An interlayer exciton

The carriers' planes are d = 5 apart, so v = 1/√(r² + 25). In excitonic units the relative motion in the continuum plane has H = −½∇² + V, with V = −v. Enclose E, the second level with angular momentum m = 1.

Bounds are rounded outwards (lower ones down, upper ones up), and coefficients so as to lower each tangent and raise the parabola. Gaps and percentages come from the printed numbers.

On radial functions, with measure r dr, H = −½(d²/dr² + (1/r)d/dr) + 0.5/r² + V. Near 0, v ≈ 0.2 − 0.004r², and far out v ≈ 1/r − 12.5/r³. Since V ≥ −1/r, the Coulomb level with one node, n = 5/2, gives E ≥ −1²/(2·2.5²) = −2/25. V is convex in 1/r, so it lies above its tangent at r = 9, −0.023 − 0.668/r. Hence E ≥ −0.023 − 0.668²/(2·2.5²) ≥ −0.0587. V is concave in r², so it lies below the parabola −0.0783 + 0.00007669r² that touches at r = 18. Its frequency is ω = √0.00015338, so E ≤ −0.0783 + 4ω ≤ −0.0287.

Some values, each from the unrounded v:
r | r·v | V | tangent | parabola
0.5 | 0.0995 | −0.199 | −1.36 | −0.0783
2 | 0.371 | −0.186 | −0.357 | −0.0780
4 | 0.625 | −0.156 | −0.190 | −0.0771
8 | 0.848 | −0.106 | −0.107 | −0.0734
10 | 0.894 | −0.0894 | −0.0898 | −0.0706
20 | 0.970 | −0.0485 | −0.0564 | −0.0476
40 | 0.992 | −0.0248 | −0.0397 | 0.0444
80 | 0.998 | −0.0125 | −0.0314 | 0.413

Temple's E ≥ ⟨H⟩ − variance/(ρ − ⟨H⟩) needs a floor ρ under all but two levels of m = 1. The tangent at r = 14, with n = 7/2, gives −0.00761 − 0.8353²/(2·3.5²) ≥ −0.03609. That is used as ρ.

Lehmann's and Ritz's bounds from r (1 + αr)exp(−αr), with a geometric sequence of α chosen afresh in each row. The moments (uncertified) are Ritz's, and the variance is that of the mixture with the highest Temple bound. Gaps are relative to the binding at the best upper bound.
functions | first α | ratio | ⟨r⟩ | ⟨v⟩ | variance | lower | upper | gap/binding | seconds, given the α
2 | 0.24 | 1.2 | 17.2 | 0.0656 | 3.0e-5 | −0.0480 | −0.0441 | 0.087 | 0.1
3 | 0.28 | 1.3 | 15.2 | 0.0727 | 1.3e-6 | −0.04478 | −0.04463 | 0.0034 | 0.02
4 | 0.3 | 1.2 | 15.4 | 0.0719 | 8.3e-7 | −0.044725 | −0.044643 | 0.0018 | 0.02
6 | 0.2 | 1.3 | 15.6 | 0.0714 | 1.2e-8 | −0.0446644 | −0.0446629 | 3.4e-5 | 0.02
9 | 0.2 | 1.2 | 15.6 | 0.0714 | 1.5e-10 | −0.044663051 | −0.044663033 | 4.0e-7 | 0.03

So −0.044663051 ≤ E ≤ −0.044663033. Half of the variance comes from r < 2.3 with two functions, and from r < 2.2 with 9. Relative to the binding energy, the earlier lower bounds fall short of the best upper one by 79% (Coulomb) and 31% (tangent).

Varying d:
d | tangent | parabola | lower | upper
1.75 | −0.075 | −0.0308 | −0.062279 | −0.062277
3.5 | −0.0658 | −0.0298 | −0.051007 | −0.051006
5 | −0.0587 | −0.0287 | −0.044664 | −0.044663
7 | −0.0512 | −0.0271 | −0.038648 | −0.038647
14 | −0.03494 | −0.02209 | −0.027046 | −0.027045